The anatomy of a DQG certificate for diazomethane (H₂CNN) with N1–N2 at 1.9 Å, (12e, 11o)

The model geometry is planar C2v, with these bond lengths in Å: C–N1 1.29; N1–N2 1.14; each C–H 1.08. Angles: C–N1–N2 180°, H1–C–N1 118°. From there N1–N2 is set to 1.9 Å, the pieces moving rigidly. H is the Coulomb Hamiltonian of 12 electrons in the 11 natural orbitals of a ¹A₁ CASSCF/cc-pVDZ solution, with 5 inner orbitals (5 a₁) kept full. This finite model is defined by its integrals in double precision, and its lower bounds say nothing about the continuum.

Orbitals (C2v labels; main atomic weights):
1 (a₁): σ(C–H); H 1s 42%, C 2s 34%
2 (b₂): σ(C–H); C 2p 56%, H 1s 38%
3 (b₁): N2 2pπ
4 (a₁): σ(N1–N2); N1 2p 41%, N1 2s 33%
5 (b₁): π(C–N1); N1 2p 53%, C 2p 47%
6 (b₂): in-plane π(N1–N2); N1 2p 52%, N2 2p 44%
7 (b₂): in-plane π*(N1–N2); N2 2p 56%, N1 2p 40%
8 (b₁): π*(C–N1); C 2p 52%, N1 2p 44%
9 (a₁): σ*(N1–N2); N2 2p 78%, N1 2s 8%
10 (a₁): σ*(C–H); H 1s 55%, C 2s 31%
11 (b₂): σ*(C–H); H 1s 54%, C 2p 41%

The determinant Φ with occupations |22222200000⟩ lies at −147.5537 hartree. E is H's lowest singlet eigenvalue, in millihartree (mEh) from there, and −E will be called the correlation energy. Which spin and symmetry blocks of the D, Q and G conditions carry the lower bound, and which squares hold its slack?

Energy bounds are rounded outwards (lower ones down, upper ones up). The gaps and percentages that follow come from the printed numbers, except the channels' shares in Φ and Ψ, which are rounded to add up to 100%.

⟨H⟩ is linear in the one- and two-electron density matrices (the moments), so its minimum under conditions that every state obeys is a lower bound, here certified in interval arithmetic. The minimizing moments are called the optimum. With annihilators a, occupations n = a†a and their total N, ⟨B†B⟩ ≥ 0 for any linear combination B of monomials aa (D), a†a† (Q) or a†a (G). For aaa (T1) or a†aa (T2), the three-electron terms cancel in ⟨B†B + BB†⟩ ≥ 0. T2′ is ⟨B†B + CC†⟩ ≥ 0, where C is of type a†aa and B adds single annihilators to it. The moments are spin-invariant, and obey the sum rules ⟨X(N − 12)⟩ = ⟨XS_z⟩ = 0 for X = 1 or a†a. So the 12 electrons form 21 singlet and 45 triplet pairs, and the 10 holes 15 and 30. The singlet operators are P(p,q) = (a_p↑a_q↓ + a_q↑a_p↓)/√2, P(p,p) = a_p↑a_p↓ and C(p,q) = (a†_p↑a_q↑ + a†_p↓a_q↓)/√2, and the triplets are represented by R(p,q) = a_p↑a_q↑ and M(p,q) = a†_p↑a_q↓. Each condition thus splits into a singlet and a triplet channel, which are matrices with a row for each operator.

Full CI (15,512 ¹A₁ functions) gives a state Ψ with the leading weights |22222200000⟩ 0.692, |22222020000⟩ 0.179, |22220202000⟩ 0.029, |22212110100⟩ 0.018, |22220022000⟩ 0.0078, |22221111000⟩ 0.0071 and occupations 1.981, 1.977, 1.971, 1.941, 1.900, 1.559, 0.448, 0.119, 0.066, 0.021, 0.019. Another singlet lies only about 22 mEh higher, so an optimum may resemble a mixture of states more than Ψ. Ψ proves E ≤ −259.25 and is numerically exact, so a lower bound's gap to that is its own slack. DQG gives E ≥ −309.7 in 0.7 s, a gap of 50.45 mEh, or 19% of the correlation energy.

The multipliers found write H − L = Σ w B†B, with L the bound and w ≥ 0 in mEh, up to the sum rules and the spin average. So in Φ the squares add up to −L = 309.7 mEh. These are the largest, with the leading terms of each normalized B (all such details are uncertified).
block | terms of B that annihilate Φ | its other terms | w | ⟨B†B⟩ in Φ | product
G singlet A₁ | 0.46 C(4,9) − 0.36 C(5,8) + 0.34 C(6,7) + … | 0.27 C(7,6) − 0.23 C(3,3) + 0.22 C(4,4) + 0.21 C(5,5) − 0.14 C(1,1) + … | 1093 | 0.11 | 120
G singlet A₁ | −0.33 C(10,10) + 0.33 C(9,9) − 0.32 C(11,11) + … | 0.34 C(3,3) − 0.32 C(1,1) − 0.29 C(2,2) + 0.18 C(6,6) + 0.17 C(4,4) + … | 1756 | 0.030 | 52.7
G singlet A₁ | 0.66 C(1,10) − 0.64 C(2,11) + 0.17 C(4,9) + … | −0.13 C(3,3) + 0.10 C(7,6) − 0.09 C(11,2) + 0.09 C(10,1) − 0.08 C(8,5) + … | 881 | 0.034 | 30.0
Q singlet A₁ | 0.74 P†(4,4) + 0.34 P†(6,6) + 0.25 P†(6,7) + … | 0.20 P†(7,7) + 0.13 P†(8,8) + 0.11 P†(9,9) − 0.03 P†(7,11) + 0.03 P†(11,11) + … | 285 | 0.070 | 20.0
That is 72% of the sum.

In Ψ they add up to the gap, and the bound would be exact if every B annihilated Ψ. These are the largest there.
block | terms of B that annihilate Φ | its other terms | w | ⟨B†B⟩ in Ψ | product
G singlet A₁ | 0.46 C(4,9) − 0.36 C(5,8) + 0.34 C(6,7) + … | 0.27 C(7,6) − 0.23 C(3,3) + 0.22 C(4,4) + 0.21 C(5,5) − 0.14 C(1,1) + … | 1093 | 0.0057 | 6.23
G singlet A₁ | −0.33 C(10,10) + 0.33 C(9,9) − 0.32 C(11,11) + … | 0.34 C(3,3) − 0.32 C(1,1) − 0.29 C(2,2) + 0.18 C(6,6) + 0.17 C(4,4) + … | 1756 | 0.0032 | 5.62
G singlet B₁ | 0.68 C(1,8) − 0.49 C(5,10) − 0.39 C(8,10) + … | 0.08 C(8,1) − 0.04 C(10,5) − 0.04 C(8,4) + … | 260 | 0.0060 | 1.56
G singlet A₁ | 0.66 C(1,10) − 0.64 C(2,11) + 0.17 C(4,9) + … | −0.13 C(3,3) + 0.10 C(7,6) − 0.09 C(11,2) + 0.09 C(10,1) − 0.08 C(8,5) + … | 881 | 0.0017 | 1.50
That is 30% of the sum.

Each channel's share of those two sums, over all its squares before rounding, and the bound without it:
channel | rows | in Φ | in Ψ | E ≥ without it | factor on the gap
D singlet | 66 | 4% | 5% | −314.3 | ×1.09
D triplet | 55 | < 1% | 2% | −310.2 | ×1.01
Q singlet | 66 | 18% | 14% | −342.1 | ×1.64
Q triplet | 55 | < 1% | 8% | −314.0 | ×1.09
G singlet | 121 | 71% | 58% | −3024 | ×54.8
G triplet | 121 | 7% | 13% | −324.1 | ×1.29

Without the G singlet, the optimum violates G, for example on orbitals 5 [π(C–N1)], 8 [π*(C–N1)], 9 [σ*(N1–N2)] and 10 [σ*(C–H)]. Take B₁ = n₉↓, B₂ = n₁₀↑ and B₃ = a†₅↑a₈↑.
rounded mean of | Ψ | optimum
B₁†B₁ = n₉↓ | 0.033 | 0.500
B₂†B₂ = n₁₀↑ | 0.011 | 0.482
B₃†B₃ = (1−n₅↑)n₈↑ = n₈↑ − n₅↑n₈↑ | 0.046 | 0.335
B₁†B₂ = n₉↓n₁₀↑ | 0.000 | 0.478
B₁†B₃ = n₉↓a†₅↑a₈↑ | −0.001 | 0.213
B₂†B₃ = n₁₀↑a†₅↑a₈↑ | 0.000 | −0.249
For B = B₁ − B₂ − B₃, the last column gives ⟨B†B⟩ = 0.500 + 0.482 + 0.335 − 2×0.478 − 2×0.213 − 2×0.249 = −0.563, against 0.092 in Ψ.

Without the Q singlet, the optimum violates Q, for example on orbitals 6 [in-plane π(N1–N2)] and 7 [in-plane π*(N1–N2)]. Take B₁ = a†₇↑a†₇↓ and B₂ = a†₆↑a†₆↓.
rounded mean of | Ψ | optimum
B₁†B₁ = (1−n₇↑)(1−n₇↓) = 1 − n₇↑ − n₇↓ + n₇↑n₇↓ | 0.757 | 0.523
B₂†B₂ = (1−n₆↑)(1−n₆↓) = 1 − n₆↑ − n₆↓ + n₆↑n₆↓ | 0.202 | 0.120
B₁†B₂ = a₇↓a₇↑a†₆↑a†₆↓ = a†₆↑a†₆↓a₇↓a₇↑ | −0.386 | −0.351
In the last column the cross term's size exceeds the Cauchy–Schwarz limit √(0.523×0.120) = 0.251. For B = B₁ + 2B₂, ⟨B†B⟩ = 0.523 + 4×0.120 − 4×0.351 = −0.401, against 0.021 in Ψ.

Without the G triplet, the optimum violates G, for example on orbitals 4 [σ(N1–N2)] and 9 [σ*(N1–N2)]. Take B₁ = a†₄↑a₄↓ and B₂ = a†₉↑a₉↓.
rounded mean of | Ψ | optimum
B₁†B₁ = (1−n₄↑)n₄↓ = n₄↓ − n₄↑n₄↓ | 0.019 | 0.013
B₂†B₂ = (1−n₉↑)n₉↓ = n₉↓ − n₉↑n₉↓ | 0.019 | 0.003
B₁†B₂ = a†₄↓a₄↑a†₉↑a₉↓ = a†₄↓a†₉↑a₉↓a₄↑ | −0.011 | −0.021
In the last column the cross term's size exceeds the Cauchy–Schwarz limit √(0.013×0.003) = 0.006. For B = B₁ + B₂, ⟨B†B⟩ = 0.013 + 0.003 − 2×0.021 = −0.026, against 0.016 in Ψ.

Without the D singlet, the optimum violates D, for example on orbitals 6 [in-plane π(N1–N2)], 7 [in-plane π*(N1–N2)] and 9 [σ*(N1–N2)]. Take B₁ = a₆↓a₆↑, B₂ = a₇↓a₇↑ and B₃ = a₉↓a₉↑.
rounded mean of | Ψ | optimum
B₁†B₁ = n₆↑n₆↓ | 0.761 | 0.758
B₂†B₂ = n₇↑n₇↓ | 0.205 | 0.207
B₃†B₃ = n₉↑n₉↓ | 0.014 | 0.035
B₁†B₂ = a†₆↑a†₆↓a₇↓a₇↑ | −0.386 | −0.327
B₁†B₃ = a†₆↑a†₆↓a₉↓a₉↑ | −0.020 | −0.062
B₂†B₃ = a†₇↑a†₇↓a₉↓a₉↑ | 0.013 | −0.029
For B = B₁ + 2B₂ + 3B₃, the last column gives ⟨B†B⟩ = 0.758 + 4×0.207 + 9×0.035 − 4×0.327 − 6×0.062 − 12×0.029 = −0.127, against 0.199 in Ψ.

Without the Q triplet, the optimum violates Q, for example on orbitals 4 [σ(N1–N2)] and 9 [σ*(N1–N2)]. For B = a†₄↑a†₉↑, B†B = (1−n₄↑)(1−n₉↑) = 1 − n₄↑ − n₉↑ + n₄↑n₉↑ has the mean 0.005 in Ψ, but −0.008 in that optimum.

Dropping a single symmetry block of G gives these lower bounds, and factors on the gap.
symmetry | rows | singlet | triplet
A₁ | 41 | −3015 (×54.6) | −323.3 (×1.27)
A₂ | 24 | −313.6 (×1.08) | −310.1 (×1.01)
B₁ | 24 | −316.1 (×1.13) | −309.7 (×1.00)
B₂ | 32 | −320.7 (×1.22) | −311.2 (×1.03)

Adding three-index channels to DQG, one at a time:
added | rows | E ≥ | gap closed | seconds
T1 doublet | 440 | −286.6 | 46% | 1.6
T1 quartet | 165 | −304.2 | 11% | 0.8
T2′ doublet | 1342 | −264.79 | 89% | 14
T2′ quartet | 605 | −289.8 | 39% | 2.1
all four | 2552 | −264.54 | 90% | 19